Raising a lower bound with dressed operators: 4 electrons in 5 orbitals of the singlet [CH3][Al] with its C–Al bond stretched to 2.35 Å

The singlet CH₃Al (SMILES [CH3][Al]), with its C–Al bond stretched from 2.01 to 2.35 Å. Its heavy atoms lie along y. We keep 4 electrons in 5 localized RHF/6-31G orbitals, and freeze the other 18. Filled in the mean field: 1 = σ(C–Al), 2 = s(Al). Empty: 3 = px(Al), 4 = pz(Al), 5 = σ*(C–Al).

Let a_p and b_p remove an up and a down electron from orbital p, and E_pq = a_p†a_q + b_p†b_q. Then H = Σ h_pq E_pq + ½ Σ (pq|rs) (E_pq E_rs − δ_qr E_ps) is defined by these rounded integrals, with h_pq = h_qp and (pq|rs) = (qp|rs) = (rs|pq). Any others are set to zero. That can drop small repulsion integrals. With that and the rounding, this H is only a model of the active space. Energies are in millihartree.
h11 = −1393, h22 = −1187, h33 = −989, h44 = −989, h55 = −948, h12 = −104, h15 = −27, h25 = 84
(11|11) = 518, (11|22) = 235, (11|33) = 248, (11|44) = 248, (11|55) = 394, (22|22) = 364, (22|33) = 311, (22|44) = 311, (22|55) = 276, (33|33) = 313, (33|44) = 278, (33|55) = 266, (44|44) = 313, (44|55) = 266, (55|55) = 351
(12|12) = 11, (13|13) = 7, (14|14) = 7, (15|15) = 100, (23|23) = 65, (24|24) = 65, (25|25) = 39, (34|34) = 18, (35|35) = 18, (45|45) = 18
(11|12) = 24, (11|15) = 103, (11|25) = −53, (22|12) = −5, (22|15) = −48, (22|25) = 18, (33|12) = 9, (33|15) = −34, (33|25) = −12, (44|12) = 9, (44|15) = −34, (44|25) = −12, (55|12) = 14, (55|15) = 45, (55|25) = −28
(12|15) = −5, (12|25) = −20, (13|23) = 8, (13|35) = −11, (14|24) = 8, (14|45) = −11, (15|25) = −8, (23|35) = −15, (24|45) = −15

E₀ is the lowest energy of this finite-basis H for 4 electrons with total spin 0. ⟨H⟩ is linear in the moments γ_pq = ⟨E_pq⟩ and Γ(pq|rs) = ⟨E_pq E_rs⟩ − δ_qr γ_ps, the spin-free one- and two-electron reduced density matrices (RDMs). As H is real, we can take the state to be real, with γ_pq = γ_qp and Γ(pq|rs) = Γ(rs|pq) = Γ(qp|sr). Minimizing ⟨H⟩ over all values of the moments that meet a chosen set of necessary conditions is a semidefinite program, and gives a lower bound (the variational 2-RDM method, or bootstrap).

Our operators are the excitations E_pq, the triplet excitations M_pq = √6 b_p†a_q, the singlet pairs S_pq = b_q a_p + b_p a_q, the triplet pairs T_pq = √6 a_q a_p, the hole pairs S† and T†, and c_p = √2 a_p and c†. The square roots only clear fractions. Averaging a state over all directions of its spin leaves γ and Γ unchanged, so we always do so, for trial states too. Then γ and Γ determine the averages of our operators' products. Normal ordering gives
⟨E_pq†E_rs⟩ = δ_pr γ_qs + Γ(qp|rs)
⟨M_pq†M_rs⟩ = 3δ_pr γ_qs − Γ(qp|rs) − 2Γ(qs|rp)
⟨S_pq†S_rs⟩ = Γ(pr|qs) + Γ(ps|qr)

The N-representability conditions that we impose are:
- Sum rules, two for the number of electrons and one for the total spin: Σ γ_pp = 4, Σ_r Γ(pq|rr) = 3γ_pq and Σ_r Γ(pr|rq) = 0.
- Box bounds: 0 ≤ γ_pp ≤ 2, 0 ≤ Γ(pp|qq) ≤ 4, and any other γ is within ±1 and Γ within ±2.
- ⟨A†A⟩ ≥ 0 for each single operator A above.
- The square O†O has ⟨O†O⟩ ≥ 0 for every real combination O of the operators in a chosen basis, so that their moment matrix ⟨A†B⟩ is positive semidefinite. It has a block for each type of operator, and the constant 1 counts as type E. Complete blocks give the P (S, T), Q (S†, T†) and G (E, M) conditions.

This H is small enough to diagonalize, so we do that first. To make a trial state, we take the main kets of the exact lowest state, and optimize and round their amplitudes. This trial state, which we don't normalize, gives an upper bound. In its kets, pq creates the singlet pair a_p†b_q† + a_q†b_p†, and pp creates a_p†b_p†.
ψ = 100|11 22⟩ − 15|11 33⟩ − 15|11 44⟩ − 12|22 55⟩ − 4|11 55⟩ − 3|12 55⟩ − 2|11 25⟩ + 2|33 55⟩ + 2|44 55⟩
Its energy is U ≈ −3393.351, and its correlation energy, counted from its first ket, is 33. The orbitals hold 1.97, 1.91, 0.04, 0.04 and 0.04 electrons. By the gap we mean U minus the lower bound, and by a gain or loss a rise or fall of the lower bound. We also solve with complete blocks beforehand, and use that bound and E₀ to judge our progress and decide when to stop.

We start with these operators in the basis:
Complete blocks: S†, T
The bound is then −3542.1.

The solver's cost grows with the size of the moment matrix, so here we add dressed operators: fixed combinations of up to 6 terms, each of which takes only one row. To find candidates, we take the matrix that each block would have if it were complete, as 1 − θ times its value at the minimizer plus θ times its value in ψ. We search it for small submatrices with a negative eigenvalue, and round the lowest eigenvectors of the most promising. There are three ways to use each: imposing only its own square, adding it to the basis as one operator, so that it can mix with the others in its block, and adding each of its terms separately. Each way includes the one before. At each step we try each candidate as one operator, and keep the one that gains most. Afterwards we compare the three ways for the winner and a random sample of the others. Choices are made before rounding, and ties or very near ties are broken arbitrarily. Gains, losses and computed bounds follow from the rounded gaps, so a very small gain or loss shows as zero. Moments, matrix entries, weights and other diagnostics are each rounded from unrounded values, so they can disagree in the last digits, or show as zero when small. Numbers are computed in floating point unless they are called proved. Proved bounds are rounded outwards, and the windows between them come from the printed numbers, as do percentages. By the minimizer we mean the optimal moments, taken near their analytic centre if they aren't unique.

The dual solution is a certificate: it writes ⟨H⟩ as the bound plus nonnegative terms, such as weighted squares. A term's slack is its value in ψ, so the slacks add up to the gap and show where the bound, or ψ, falls short. In a tight certificate, an operator's square can therefore have a large weight only if the operator nearly annihilates ψ. A certificate's split into squares isn't unique, so squares that we quote in different places can come from different splits. If a square averages to −v at the minimizer, forcing it up to zero should raise the bound by about kv²/2, where k is its stiffness. A new operator often gains more than that, since it allows other squares too. One extra solve gives the stiffness of every square: 1/k = gᵀ(∇²Φ)⁻¹g, where g is the gradient of that average with respect to the independent moments, and Φ = −μ Σ log det is the interior-point solver's barrier, summed over the blocks and scalar inequalities, at the central path's point with μ = gap/200.

Step 1. The gap is 148.7. We try 12 candidates, and show 6.
The off-diagonal moments that lower the minimizer's energy most, relative to ψ, are γ12 = 0.43 (0.01 in ψ; coefficient −208 in ⟨H⟩, counting every term with this moment), Γ(15|55) = −0.77 (0.00 in ψ; coefficient 90 in ⟨H⟩), Γ(25|55) = 0.88 (0.00 in ψ; coefficient −56 in ⟨H⟩) and Γ(23|23) = −1.01 (−0.29 in ψ; coefficient 65 in ⟨H⟩).
The minimizer has Γ(25|55) = 0.88 (0.00 in ψ; coefficient −56 in ⟨H⟩), Γ(22|55) = 0.11, Γ(25|52) = 0.10 and Γ(55|55) = 0. For O = S55 − 0.9 S25,
⟨O†O⟩ = 2Γ(55|55) + 0.81[Γ(22|55) + Γ(25|52)] − 3.6Γ(25|55) = 0.00 + 0.17 − 3.17 = −3.00, against 0.09 in ψ.
θ | O | ⟨O†O⟩ | in ψ | k | kv²/2 | gain from its square | as one operator | as separate terms
0 | E55 − 0.8 E25 − 0.6 E52 + 0.5 E15 + 0.5 E51 | −5.2 | 1.0 | 5.8 | 78 | 21.6 | 21.6 | 70.1
0 | E25 − E55 + 0.7 E52 | −3.6 | 0.94 | 4.1 | 27 | 8.6 | 8.6 | 14.4
0.7 | M25 + M55 | −5.0 | 0.01 | 3.1 | 39 | 16.0 | 16.0 | 16.1
0 | S55 + 0.7 S15 − 0.7 S25 | −4.6 | 0.07 | 20 | 212 | 41.7 | 41.7 | 60.8
0 | S55 − 0.9 S25 | −3.0 | 0.09 | 12 | 54 | 17.3 | 17.3 | 17.3
0.7 | S55 + 0.6 S15 − 0.5 S25 − 0.3 S33 | −4.1 | 0.07 | 10 | 84 | 16.5 | 16.5 | 75.2
We keep S55 + 0.7 S15 − 0.7 S25. Since S25 takes an electron from the nearly empty σ*(C–Al), it nearly annihilates ψ, and its square averages to only 0.030 there.

Step 2. The gap is 107.0. We try 9 candidates, and show 4.
Terms with most slack, taking at most one from each block: the square of S22† + 0.91 S11† − 0.9 S25† + 0.82 S55† + … with weight 12 has 41; the square of T15 + 0.84 T25 − 0.15 T12 with weight 38 has 11.
The minimizer has Γ(35|35) = −1.86 (0.01 in ψ; coefficient 18 in ⟨H⟩), γ33 = 0.14, γ55 = 0.04, Γ(33|55) = 0.01 and Γ(35|53) = −0.01. For O = M35 − M53,
⟨O†O⟩ = [3γ55 − 2Γ(33|55) − Γ(35|53)] + [3γ33 − 2Γ(33|55) − Γ(35|53)] + 6Γ(35|35) = 0.11 + 0.41 − 11.16 = −10.64, against 0.3 in ψ.
θ | O | ⟨O†O⟩ | in ψ | k | kv²/2 | gain from its square | as one operator | as separate terms
0 | E35 + E53 | −3.6 | 0.10 | 1.4 | 9.1 | 13.9 | 13.9 | 14.2
0.7 | E45 + 0.9 E54 − 0.4 E24 | −3.8 | 0.09 | 1.8 | 13 | 16.3 | 16.3 | 23.2
0 | M35 − M53 | −11 | 0.3 | 0.16 | 10 | 13.8 | 13.8 | 14.2
0.7 | M34 + M43 | −10 | 0 | 1.6 | 80 | 15.8 | 15.8 | 15.8
We keep E45 + 0.9 E54 − 0.4 E24. Since E24 takes an electron from the nearly empty pz(Al), it nearly annihilates ψ, and its square averages to only 0.043 there.

Step 3. The gap is 90.7. We try 10 candidates, and show 5.
Slack in each block or other part of the certificate, leaving out any that rounds to zero: single operators 1, S 1, S† 79, T 10.
Off the diagonal, the energy is lowered most by Γ(11|15) = −0.29 (0.00 in ψ; coefficient 206 in ⟨H⟩), Γ(24|24) = −0.78 (−0.29 in ψ; coefficient 65 in ⟨H⟩), Γ(15|15) = −0.52 (−0.24 in ψ; coefficient 100 in ⟨H⟩) and Γ(11|25) = 0.19 (−0.07 in ψ; coefficient −106 in ⟨H⟩).
The minimizer has Γ(34|34) = 1.17 (0.04 in ψ; coefficient 18 in ⟨H⟩), γ33 = 0.19, γ44 = 0.35, Γ(33|44) = 0.05 and Γ(34|43) = 0.05. For O = M43 + 0.9 M34,
⟨O†O⟩ = [3γ33 − 2Γ(33|44) − Γ(34|43)] + 0.81[3γ44 − 2Γ(33|44) − Γ(34|43)] − 5.4Γ(34|34) = 0.42 + 0.73 − 6.32 = −5.17, against less than 0.01 in ψ.
θ | O | ⟨O†O⟩ | in ψ | k | kv²/2 | gain from its square | as one operator | as separate terms
0 | E35 + E53 | −2.5 | 0.10 | 1.5 | 4.7 | 3.7 | 3.7 | 3.8
0 | M35 − M53 | −7.6 | 0.30 | 0.17 | 4.9 | 3.6 | 3.6 | 3.7
0 | M43 + 0.9 M34 | −5.2 | <0.01 | 1.9 | 26 | 3.6 | 3.6 | 3.6
0 | S33 − 0.9 S44 | −3.3 | <0.01 | 4.0 | 22 | 3.4 | 10.6 | 12.4
0 | S25 − 0.7 S44 | −0.90 | 0.057 | 28 | 11 | 7.2 | 10.0 | 11.6
We keep S33 − 0.9 S44.

Step 4. The gap is 80.1. We try 12 candidates, and show 6.
Terms with most slack: the square of S22† − 0.8 S25† + 0.71 S11† + 0.49 S33† + … with weight 20 has 29; the square of T15 + 0.98 T25 − 0.14 T12 with weight 32 has 9.
The minimizer has Γ(22|25) = −0.31 (−0.04 in ψ; coefficient 36 in ⟨H⟩) and Γ(23|32) = −0.28 (0.00 in ψ; coefficient 65 in ⟨H⟩). For A = M22, B = M25 and C = M33,
⟨A†A⟩ = 3γ22 − 3Γ(22|22) = 0.04
⟨A†B⟩ = 3γ25 − 3Γ(22|25) = 0.69, ⟨B†B⟩ = 3γ55 − 2Γ(22|55) − Γ(25|52) = 0.28
⟨A†C⟩ = −Γ(22|33) − 2Γ(23|32) = 0.28, ⟨B†C⟩ = −2Γ(23|35) − Γ(25|33) = −0.48, ⟨C†C⟩ = 3γ33 − 3Γ(33|33) = 0
So O = A − B − 0.9C has ⟨O†O⟩ = −2.4, against 0.02 in ψ.
θ | O | ⟨O†O⟩ | in ψ | k | kv²/2 | gain from its square | as one operator | as separate terms
0.7 | E35 − 0.9 E23 + 0.8 E53 | −1.4 | 0.10 | 4.1 | 4.0 | 3.1 | 3.1 | 4.7
0 | M25 − 0.8 M22 + 0.7 M33 + 0.6 M21 + 0.6 M44 + 0.3 M51 | −4.3 | 0.57 | 1.6 | 15 | 28.2 | 28.2 | 30.6
0.7 | M22 − M25 − 0.8 M33 − 0.6 M44 − 0.5 M21 | −4.0 | 0.07 | 1.4 | 11 | 19.3 | 19.3 | 22.2
0 | M22 − M25 − 0.9 M33 | −2.4 | 0.02 | 1.8 | 5.2 | 4.9 | 4.9 | 9.0
0 | S25 − 0.7 S44 | −0.94 | 0.057 | 11 | 4.9 | 4.1 | 8.8 | 11.3
0 | S55 + 0.7 S33 − 0.4 S12 + 0.3 S11 + 0.3 S22 | −2.3 | 0.44 | 2.1 | 5.6 | 4.2 | 13.8 | 34.4
We keep M25 − 0.8 M22 + 0.7 M33 + 0.6 M21 + 0.6 M44 + 0.3 M51.

Step 5. The gap is 51.9. We try 5 candidates.
Slack by part: single operators 1, E 1, M 8, S 2, S† 34, T 6.
The minimizer has Γ(34|34) = −0.75 (0.04 in ψ; coefficient 18 in ⟨H⟩), Γ(35|35) = −0.50 (0.01 in ψ; coefficient 18 in ⟨H⟩), Γ(33|33) = 0.05, Γ(44|44) = 0.06, Γ(45|45) = −0.05 and Γ(55|55) = 0.06. For O = S33 + 0.8 S44 + 0.6 S55,
⟨O†O⟩ = 2Γ(33|33) + 1.28Γ(44|44) + 0.72Γ(55|55) + 3.2Γ(34|34) + 2.4Γ(35|35) + 1.92Γ(45|45) = 0.10 + 0.08 + 0.04 − 2.40 − 1.20 − 0.10 = −3.48, against 0.35 in ψ.
θ | O | ⟨O†O⟩ | in ψ | k | kv²/2 | gain from its square | as one operator | as separate terms
0 | E34 + E43 | −1.3 | 0.17 | 7.1 | 6.0 | 0.3 | 0.3 | 0.3
0 | M34 − M43 | −3.8 | 0.52 | 0.68 | 4.9 | 0.3 | 0.3 | 0.3
0 | S33 + 0.8 S44 + 0.6 S55 | −3.5 | 0.35 | 1.1 | 6.7 | 0.8 | 4.1 | 6.3
0 | S33 + S44 | −2.8 | 0.34 | 1.4 | 5.5 | 0.4 | 4.4 | 4.4
0.7 | S33 + 0.9 S44 + 0.6 S55 + 0.3 S22 | −4.1 | 0.02 | 1.2 | 10 | 1.9 | 5.1 | 8.7
We keep S33 + 0.9 S44 + 0.6 S55 + 0.3 S22. To see why S33 and S22 go together, note that S33|11 33⟩ = S22|11 22⟩. These kets have amplitudes −15 and 100 in ψ, so they cancel in S33 + 0.15 S22. Its square averages to 0.00002 in ψ, against 0.086 for S33 alone.

Step 6. The gap is 46.8. We try 15 candidates, and show 6.
Terms with most slack: the square of S22† + 0.68 S11† − 0.65 S25† + 0.58 S12† + … with weight 38 has 12; the square of M25 − 0.8 M22 + 0.7 M33 + 0.6 M21 + … with weight 13 has 8.
The minimizer has Γ(15|15) = −0.53 (−0.24 in ψ; coefficient 100 in ⟨H⟩) and γ15 = −0.29 (0.00 in ψ; coefficient −54 in ⟨H⟩). For A = E15, B = E55, C = E51 and D = E11,
⟨A†A⟩ = γ55 + Γ(15|51) = 0.14
⟨A†B⟩ = Γ(15|55) = −0.10, ⟨B†B⟩ = γ55 + Γ(55|55) = 0.29
⟨A†C⟩ = Γ(15|15) = −0.53, ⟨B†C⟩ = γ15 + Γ(15|55) = −0.39, ⟨C†C⟩ = γ11 + Γ(15|51) = 1.78
⟨A†D⟩ = γ15 + Γ(11|15) = −0.64, ⟨B†D⟩ = Γ(11|55) = 0.01, ⟨C†D⟩ = Γ(11|15) = −0.35, ⟨D†D⟩ = γ11 + Γ(11|11) = 3.53
So O = A + 0.5B + 0.4C + 0.2D has ⟨O†O⟩ = −0.35, against 0.33 in ψ.
θ | O | ⟨O†O⟩ | in ψ | k | kv²/2 | gain from its square | as one operator | as separate terms
0 | E15 + 0.5 E55 + 0.4 E51 + 0.2 E11 | −0.35 | 0.33 | 63 | 3.9 | 3.8 | 3.8 | 6.5
0.7 | M15 − 0.9 M55 + 0.6 M33 − 0.2 M51 | −1.2 | 0.04 | 4.3 | 3.1 | 2.1 | 2.5 | 9.5
0 | M15 − 0.9 M55 + 0.5 M33 − 0.3 M51 | −1.3 | 0.19 | 6.5 | 5.5 | 2.8 | 3.1 | 9.5
0 | S55 + 0.9 S15 − 0.5 S33 + 0.4 S11 − 0.3 S12 | −1.3 | 0.44 | 10 | 8.5 | 5.9 | 11.6 | 26.6
0 | S25 − S33 | −0.66 | 0.094 | 2.2 | 0.5 | 0.4 | 0.9 | 1.5
0 | S15 + 0.8 S55 + 0.4 S11 | −0.83 | 0.37 | 23 | 7.9 | 6.6 | 11.8 | 20.2
We keep S15 + 0.8 S55 + 0.4 S11.

Step 7. The gap is 35.0. We try 13 candidates, and show 5.
Slack by part: single operators 0.9, M 6.9, S 0.9, S† 23.1, T 3.2.
Terms with most slack: the square of S22† − 0.89 S25† − 0.79 S15† + 0.61 S12† + … with weight 27 has 15; the square of M25 − 0.8 M22 + 0.7 M33 + 0.6 M21 + … with weight 12 has 7.
Off the diagonal, the energy is lowered most by Γ(11|15) = −0.10 (0.00 in ψ; coefficient 206 in ⟨H⟩), Γ(15|15) = −0.40 (−0.24 in ψ; coefficient 100 in ⟨H⟩), Γ(24|24) = −0.51 (−0.29 in ψ; coefficient 65 in ⟨H⟩) and Γ(15|33) = 0.17 (0.00 in ψ; coefficient −68 in ⟨H⟩).
The minimizer has Γ(22|25) = −0.19 (−0.04 in ψ; coefficient 36 in ⟨H⟩), γ22 = 1.75 (1.91 in ψ), γ25 = −0.04, γ55 = 0.07, Γ(22|22) = 1.75, Γ(22|55) = 0.00 and Γ(25|52) = 0.00. For O = M22 − 0.8 M25,
⟨O†O⟩ = [3γ22 − 3Γ(22|22)] + 0.64[3γ55 − 2Γ(22|55) − Γ(25|52)] − 1.6[3γ25 − 3Γ(22|25)] = 0.00 + 0.13 − 0.72 = −0.59, against 0.012 in ψ.
θ | O | ⟨O†O⟩ | in ψ | k | kv²/2 | gain from its square | as one operator | as separate terms
0 | E24 − 0.6 E45 − 0.5 E54 + 0.4 E42 | −0.90 | 0.16 | 10 | 4.1 | 1.7 | 1.8 | 2.2
0.7 | E24 − 0.5 E45 − 0.4 E54 + 0.2 E42 | −0.67 | 0.026 | 21 | 4.7 | 1.9 | 1.9 | 2.2
0.7 | M45 + 0.8 M24 + 0.8 M54 | −3.5 | 0.19 | 0.55 | 3.4 | 1.2 | 1.2 | 1.4
0 | M22 − 0.8 M25 | −0.59 | 0.012 | 24 | 4.2 | 4.7 | 7.8 | 8.6
0 | M45 + 0.9 M24 | −1.5 | 0.18 | 2.8 | 3.2 | 1.2 | 1.2 | 1.2
We keep M22 − 0.8 M25.

Step 8. The gap is 27.18. We try 12 candidates, and show 5.
The minimizer has Γ(25|33) = −0.23 (0.00 in ψ; coefficient −24 in ⟨H⟩), Γ(23|35) = −0.11 (0.00 in ψ; coefficient −30 in ⟨H⟩), Γ(22|33) = 0.04, Γ(23|32) = −0.04, Γ(33|55) = 0.09 and Γ(35|53) = −0.09. For O = S23 + S35,
⟨O†O⟩ = [Γ(22|33) + Γ(23|32)] + [Γ(33|55) + Γ(35|53)] + 2[Γ(23|35) + Γ(25|33)] = 0.00 + 0.00 − 0.68 = −0.68, against 0.001 in ψ.
θ | O | ⟨O†O⟩ | in ψ | k | kv²/2 | gain from its square | as one operator | as separate terms
0 | E15 − 0.7 E25 − 0.7 E33 + 0.7 E44 + 0.4 E51 − 0.3 E52 | −1.3 | 0.33 | 1.2 | 1.0 | 0.72 | 0.72 | 1.91
0.7 | M33 + 0.5 M15 − 0.5 M25 | −0.85 | 0.041 | 1.9 | 0.69 | 0.57 | 1.02 | 2.09
0 | M22 + 0.9 M12 | −0.44 | 0.037 | 13 | 1.3 | 4.02 | 5.44 | 6.18
0 | S23 + S35 | −0.68 | 0.001 | 4.3 | 1.0 | 0.83 | 0.83 | 0.83
0 | S35 − 0.9 S13 | −0.60 | 0.035 | 4.3 | 0.77 | 0.59 | 0.59 | 0.60
We keep M22 + 0.9 M12.

Step 9. The gap is 21.74. We try 9 candidates, and show 5.
The minimizer has Γ(23|53) = 0.25 (0.01 in ψ; coefficient −30 in ⟨H⟩), Γ(22|55) = 0.00, Γ(25|52) = 0.00 and Γ(33|33) = 0.07. For O = S25 − 0.9 S33,
⟨O†O⟩ = [Γ(22|55) + Γ(25|52)] + 1.62Γ(33|33) − 3.6Γ(23|53) = 0.00 + 0.11 − 0.90 = −0.79, against 0.080 in ψ.
θ | O | ⟨O†O⟩ | in ψ | k | kv²/2 | gain from its square | as one operator | as separate terms
0 | E25 − 0.7 E44 + 0.6 E55 − 0.3 E15 + 0.3 E52 | −0.57 | 0.19 | 7.0 | 1.1 | 1.16 | 1.16 | 3.20
0 | E35 − 0.8 E23 | −0.32 | 0.053 | 17 | 0.87 | 0.67 | 0.67 | 0.91
0.7 | E35 − 0.8 E23 − 0.6 E13 − 0.1 E32 | −0.51 | 0.034 | 13 | 1.7 | 1.62 | 1.62 | 2.21
0 | S25 − 0.8 S33 + 0.6 S55 | −1.1 | 0.07 | 2.7 | 1.6 | 0.98 | 3.38 | 9.79
0 | S25 − 0.9 S33 | −0.79 | 0.080 | 3.8 | 1.2 | 0.66 | 2.63 | 4.93
We keep S25 − 0.8 S33 + 0.6 S55.

Step 10. The gap is 18.36. We try 14 candidates, and show 5.
Slack by part: single operators 0.4, E 0.5, M 3.9, S 2.9, S† 7.3, T 3.4.
Terms with most slack: the square of S22† + 0.5 S11† − 0.41 S15† − 0.38 S25† + … with weight 55 has 4.7; the square of M22 − 0.79 M25 − 0.36 M33 − 0.31 M21 + … with weight 25 has 3.5.
The minimizer has Γ(23|35) = −0.11 (0.00 in ψ; coefficient −30 in ⟨H⟩), Γ(25|33) = −0.20 (0.00 in ψ; coefficient −24 in ⟨H⟩), Γ(33|33) = 0.10 (0.04 in ψ), γ33 = 0.10, γ55 = 0.05, Γ(22|55) = 0.00 and Γ(25|52) = 0.00. For O = M33 − 0.9 M25,
⟨O†O⟩ = [3γ33 − 3Γ(33|33)] + 0.81[3γ55 − 2Γ(22|55) − Γ(25|52)] + 1.8[2Γ(23|35) + Γ(25|33)] = 0.00 + 0.12 − 0.76 = −0.64, against 0.015 in ψ.
θ | O | ⟨O†O⟩ | in ψ | k | kv²/2 | gain from its square | as one operator | as separate terms
0 | E25 − 0.6 E15 + 0.5 E33 − 0.4 E44 − 0.2 E51 + 0.2 E52 | −0.43 | 0.10 | 4.2 | 0.39 | 0.53 | 0.53 | 4.41
0.7 | M33 − 0.8 M25 | −0.60 | 0.012 | 1.8 | 0.32 | 0.45 | 0.74 | 1.40
0 | M33 − 0.9 M25 | −0.64 | 0.015 | 1.4 | 0.29 | 0.45 | 0.76 | 1.40
0 | S55 + 0.8 S33 − 0.7 S15 + 0.2 S11 − 0.2 S12 + 0.2 S22 | −1.0 | 0.06 | 7.1 | 3.6 | 2.14 | 8.27 | 9.95
0.7 | S55 + 0.9 S33 − 0.8 S15 + 0.2 S22 + 0.1 S11 − 0.1 S12 | −1.0 | 0.01 | 6.6 | 3.3 | 2.08 | 7.37 | 9.95
We keep S55 + 0.8 S33 − 0.7 S15 + 0.2 S11 − 0.2 S12 + 0.2 S22. Note that S55|22 55⟩ = S11|11 22⟩. These kets have amplitudes −12 and 100 in ψ, so they cancel in S55 + 0.12 S11. Its square averages to 0.013 in ψ, against 0.070 for S55 alone.

Step 11. The gap is 10.09. We try 11 candidates, and show 5.
Terms with most slack: the square of T25 + 0.78 T15 + … with weight 16 has 2.4; the square of S55 + 0.62 S15 + 0.2 S11 − 0.18 S25 + … with weight 71 has 2.1.
The minimizer has γ11 = 1.863 (1.97 in ψ), Γ(12|12) = 0.042 (0.009 in ψ; coefficient 11 in ⟨H⟩), Γ(12|21) = −1.81 (−1.88 in ψ; coefficient 11 in ⟨H⟩), γ22 = 1.88 and Γ(11|22) = 3.696. For O = M21 + 0.8 M12,
⟨O†O⟩ = [3γ11 − 2Γ(11|22) − Γ(12|21)] + 0.64[3γ22 − 2Γ(11|22) − Γ(12|21)] − 4.8Γ(12|12) = 0.007 + 0.037 − 0.202 = −0.158, against 0.27 in ψ.
θ | O | ⟨O†O⟩ | in ψ | k | kv²/2 | gain from its square | as one operator | as separate terms
0 | E24 − E54 | −0.21 | 0.085 | 13 | 0.29 | 0.14 | 0.15 | 0.16
0.7 | E24 − 0.6 E54 + 0.2 E42 | −0.17 | 0.019 | 33 | 0.48 | 0.22 | 0.23 | 0.28
0.7 | M25 + M44 − 0.8 M33 + 0.4 M15 | −1.3 | 0.01 | 0.27 | 0.23 | 0.12 | 0.22 | 3.11
0 | M21 + 0.8 M12 | −0.16 | 0.27 | 30 | 0.38 | 0.36 | 0.70 | 0.79
0 | S23 + S35 | −0.51 | 0.001 | 2.7 | 0.35 | 0.16 | 0.16 | 0.17
We keep M21 + 0.8 M12.

With 11 dressed operators, the bound is −3402.74 and the gap is 9.39. We stop here to keep the program small. The operators' squares alone would leave a gap of 33.4, and their separate terms (18 operators) would leave 6.73.
For comparison, a greedy search with up to 11 plain operators picks these, with the gap after each: S15 and S55 → 105.7; S11 → 77.6; M34 and M43 → 63.6; S25, S33 and S44 → 32.2; S12 → 24.93; S22 → 20.74.

Completing every block, which gives all of P, Q and G, would leave a gap of 2.566. Adding the T1 and T2 conditions as well, ⟨O†O + OO†⟩ ≥ 0 for every cubic O, would leave 0.345.

The sum-of-squares certificate for the conditions that we chose, rounded to rational numbers and verified in exact arithmetic, proves E₀ ≥ −3402.75. These are some of its main squares:
weight | operator | slack
90 | S22† + 0.27 S12† − 0.26 S15† − 0.18 S25† + … | 1.5
82 | S15† + 0.83 S11† − 0.15 S12† + 0.11 S55† + … | 0.1
55 | S55 + 0.74 S15 − 0.36 S25 + 0.2 S11 + … | 1.7
51 | M22 + 0.56 M12 − 0.4 M25 − 0.08 M33 + … | 0.6
21 | S55 + 0.78 S25 − 0.19 S33 − 0.19 S44 + … | 0.9
16 | S11† + 0.87 S12† − 0.32 S25† + 0.1 S55† + … | 0.3
Note that S11†|22 55⟩ = S55†|11 22⟩. These kets have amplitudes −12 and 100 in ψ, so they cancel in S11† + 0.12 S55†. Its square averages to 0.00003 in ψ, against 0.057 for S11† alone.

With the trial state, we have proved −3402.75 ≤ E₀ ≤ −3393.35, a window of 9.40, or 28% of ψ's correlation energy. Our earlier diagonalization gave E₀ ≈ −3393.70, so the lower bound is off by 9.05 and the upper by 0.35.